The ground-state spin of Mn₁₅ as a ring of 5 diamonds

Sites 1, 4, 7, 10, 13 are Mn³⁺ (s = 2); sites 2, 3, 5, 6, 8, 9, 11, 12, 14, 15 are Mn⁴⁺ (s = 3/2). H = Σ J Sᵢ·Sⱼ over 25 bonds (model values, cm⁻¹):
J = 40 on 2–3, 5–6, 8–9, 11–12, 14–15
J = 20 on 1–2, 1–3, 1–14, 1–15, 2–4, 3–4, 4–5, 4–6, 5–7, 6–7, 7–8, 7–9, 8–10, 9–10, 10–11, 10–12, 11–13, 12–13, 13–14, 13–15
Without diagonalizing, which total spin from 0 to 25 has the least energy E(S)? M is the total Sᶻ.

Bounds are rounded outwards (lower ones down, upper ones up). Differences and the percentage come from the printed bounds.

Lieb–Mattis fails on the loop 1–2–3–1, with its 3 antiferromagnetic bonds. A best collinear state turns 2, 3, 5, 6, 8, 9, 11, 12, 14, 15 down and frustrates 2–3, 5–6, 8–9, 11–12, 14–15, for an energy −1650 + 2×450 = −750 and |M| = 5. A matrix-product state certifies E(0) ≤ −1108.9. Any sector with a lower bound above that is out.

Split H − 80M into solvable pieces and their symmetry images, whose minima add up to a lower bound. S(A) sums the spins on the sites A. M′ is a piece's own M:
  10 S(1,2,3)² − 40M′ is least at spin 1: 10×2 − 40×1 = −20 [10 images]
Bonds in several pieces get their full J: 2×20 = 40 on 2–3 (and bonds equivalent by symmetry). The pieces' fields total 2×40 = 80 on every site. Subtract the squares' s(s+1) terms, 1350. The sum is −10×20 − 1350 = −1550, so at M = S, E(S) ≥ −1550 + 80S. That reaches −1108.9 at S ≈ 5.51, and excludes S ≥ 6.

A moment bound minimizes ⟨H⟩ requiring only ⟨O†O⟩ ≥ 0 for spin polynomials O of a given degree (at degree 3, scalars and vectors on connected sites), and that S² acts as S(S+1) in the moments used. Optimality adds two facts about a sector's lowest state: ⟨[H, Sᵢ·Sⱼ×Sₖ]⟩ = 0, and ⟨[O, [H, O]]⟩ ≥ 0 for O = Σ c Sᵢ·Sⱼ. Certified bounds on E(S) (costs are for S = 0), with a dash where one wasn't run:
S | multiplets | degree 1 (8 moments, <0.1 s) ≥ | degree 2 (184, 0.1 s) ≥ | + optimality (184, 0.2 s) ≥ | + degree 3 (464, 0.6 s) ≥ | trial ≤
0 | 5,714,889 | −1350.1 | −1119.2 | −1116.6 | −1109.9 | −1108.9
1 | 1.6×10⁷ | −1342.1 | −1121.2 | −1118.9 | −1113.3 | −1099.9
2 | 2.5×10⁷ | −1326.1 | −1114.7 | −1112.7 | −1108.1 | −1084.2
3 | 3.1×10⁷ | −1302.1 | −1099.7 | – | – | –
4 | 3.4×10⁷ | −1270.1 | −1076.2 | – | – | –
5 | 3.4×10⁷ | −1230.1 | −1043.9 | – | – | –
The spins not listed are already excluded.

Degree 1 removes none; degree 2 removes S = 3, 4 and 5; optimality removes none; degree 3 removes S = 2. E(0) is enclosed to 1 cm⁻¹ (0.090% of 1108.9). The bounds don't decide between S = 0 and 1. The trial energy for S = 1 is 9 cm⁻¹ above that for 0, and E(1) is enclosed to 13.4. The collinear 5 is ruled out.

Uncertified, symmetrized ⟨Sᵢ·Sⱼ⟩ at S = 0 in the last relaxation (trial state in brackets), for one bond of each symmetry class: −2.40 (−2.40) on 1–2, −0.75 (−0.75) on 2–3.